⁹⁶Pd in the f5/2–p3/2–p1/2–g9/2 shell model with pairing and quadrupole forces

⁹⁶Pd is modelled as 18 protons outside an inert ⁷⁸Ni core, in the finite basis of the orbits 0f5/2, 1p3/2, 1p1/2 and 0g9/2 at ε = 0, 1.1, 2.5 and 4 MeV. They interact only through pairing of time-reversed states, with G = 0.25 MeV (so that a J = 0 pair in one orbit gains (j + ½)G), and the force −0.07 MeV·(r₁r₂/b²)² P₂(cos θ₁₂) between distinct nucleons, for oscillator orbitals of length b. Bound the ground-state energy E, the lowest of 701 levels.

Bounds are rounded outwards (lower ones down, upper ones up). Gaps come from the printed numbers, and each set of other percentages is rounded to sum to 100%, counting any unlisted rest.

Some diagonal elements of the interaction V, in MeV:
p3/2–p3/2, J = 0, 2: −0.78, 0.17
p3/2–p1/2, J = 1, 2: 0.28, 0.06
p3/2–g9/2, J = 3…6: −0.23, 0.10, 0.21, −0.13
p1/2–p1/2, J = 0: −0.25
p1/2–g9/2, J = 4, 5: 0, 0
g9/2–g9/2, J = 0, 2, 4, 6, 8: −1.76, −0.33, −0.01, 0.25, 0.09
Between J = 0 pairs in f5/2, p3/2, p1/2, g9/2, V ≈ [−1.07, −0.68, −0.77, −0.97; −0.68, −0.78, −0.75, −0.79; −0.77, −0.75, −0.25, −0.56; −0.97, −0.79, −0.56, −1.76].

Average over all determinants of (f5/2)⁶ (p3/2)⁴ (p1/2)² (g9/2)⁶. Pair counts times means of the unrounded V are 15·0.015 for f5/2–f5/2, 24·0.014 for f5/2–p3/2, 12·0.098 for f5/2–p1/2, 6·0.011 for p3/2–p3/2, 8·0.142 for p3/2–p1/2, 1·(−0.250) for p1/2–p1/2 and 15·0.029 for g9/2–g9/2, with a mean of 0 for the other 72 pairs. With Σε = 33.4, this centroid gives E ≤ 36.53.

H is the sum over 153 pairs of V + (ε₁ + ε₂)/17, whose lowest eigenvalues are at least −3.130 (J = 0⁺), −0.389 (J = 2⁺), −0.277 (J = 0⁺) and −0.173 (J = 0⁺). So E ≥ 153·(−3.130) ≥ −478.89.

Minimizing ⟨H⟩ over two-body density matrices that obey necessary conditions gives a lower bound. Coupled to good angular momentum, the matrix has 65 entries. D, Q and G require ⟨O†O⟩ ≥ 0 for O = aa, a†a† and a†a, and T1 and T2 require ⟨O†O + OO†⟩ ≥ 0 for a†a†a† and a†a†a, in blocks labelled by the rank and parity of O. Where a row's optimum clearly violates a block not yet imposed, one is named.
conditions | blocks, largest size | E ≥ | gap | violated eigenvalue | time
D | 13, 6 | −478.847 | 14550% | G(1⁺): −18 | 30 ms
DQ | 26, 6 | 20.684 | 350% | G(1⁺): −0.57 | 40 ms
DG | 29, 9 | 30.691 | 66% | Q(2⁺): −0.26 | 70 ms
DQG | 42, 9 | 32.785 | 6.5% | T2(3/2⁺): −0.062 | 90 ms
+T1 | 63, 16 | 32.785 | 6.5% | T2(3/2⁺): −0.062 | 0.2 s
+T2 | 88, 50 | 32.986 | 0.74% | – | 1 s
From above, Hartree–Fock (0.1 s) gives 35.538, seniority 0 (9 states, 7 ms) gives 33.067 and diagonalization in the better parity sector (365 states, 80 ms) gives 33.012. So 32.986 ≤ E ≤ 33.012 MeV, with the lower bound from the +T2 row, whose own certificate isn't printed. Gaps to that upper bound are shares of 3.518 MeV, the trial state's gain below the centroid.

In the trial state, the DQG certificate's squares make up its gap of 0.227 MeV (Q 80%, G 20%). Of its 16 G blocks, these matter most. Listed, from unrounded values, are the lowest eigenvalue at the DQ optimum, the MeV lost if the block is dropped, its squares' value in the trial state, and the main transitions in its leading square.
block | eigenvalue | loss | value | transitions
(1⁺) | −0.57 | 0.055 | 0.002 | 66% f5/2→f5/2, 21% g9/2→g9/2, 5% p3/2→f5/2
(3⁺) | −0.57 | 0.011 | 0.01 | 54% f5/2→f5/2, 30% p1/2→f5/2, 9% p3/2→f5/2
(3⁻) | −0.31 | 0.0082 | 0.01 | 61% g9/2→p3/2, 34% g9/2→f5/2
(4⁻) | −0.48 | 0.0062 | 0.01 | 40% g9/2→p3/2, 29% g9/2→p1/2, 20% g9/2→f5/2

The orbits' occupations (uncertified), and the number of pairs in the fullest J = 0 state, with I the total spin:
optimum | f5/2 | p3/2 | p1/2 | g9/2 | pairs | ⟨I²⟩
DQ | 5.63 | 3.63 | 1.59 | 7.15 | 6.53 | −150.9
DQG | 5.91 | 3.88 | 1.72 | 6.49 | 2.06 | 0.0
+T1 | 5.91 | 3.88 | 1.72 | 6.49 | 2.06 | 0.0
+T2 | 5.92 | 3.89 | 1.72 | 6.47 | 2.04 | 0.02
Hartree–Fock | 6.00 | 4.00 | 2.00 | 6.00 | 1.00 | 16.0
seniority 0 | 5.92 | 3.90 | 1.76 | 6.42 | 2.05 | 0
diagonalization | 5.92 | 3.89 | 1.74 | 6.45 | 2.04 | 0

The lowest level of each of these spins, with the same H, has these two lower bounds and upper bound:
I | DQG | +T2 | E ≤
0 | 32.78 | 32.98 | 33.02
2 | 32.87 | 33.11 | 34.87
4 | 33.09 | 33.46 | 35.41
6 | 33.48 | 34.01 | 35.37
8 | 34.14 | 34.78 | 35.41
10 | 35.07 | 35.78 | 36.77
Above the I = 0 level, I = 2 lies at 0.09 to 1.89, I = 6 lies at 0.99 to 2.39 and I = 4 lies at 0.44 to 2.43 MeV, and I = 8 and 10 lie above it too.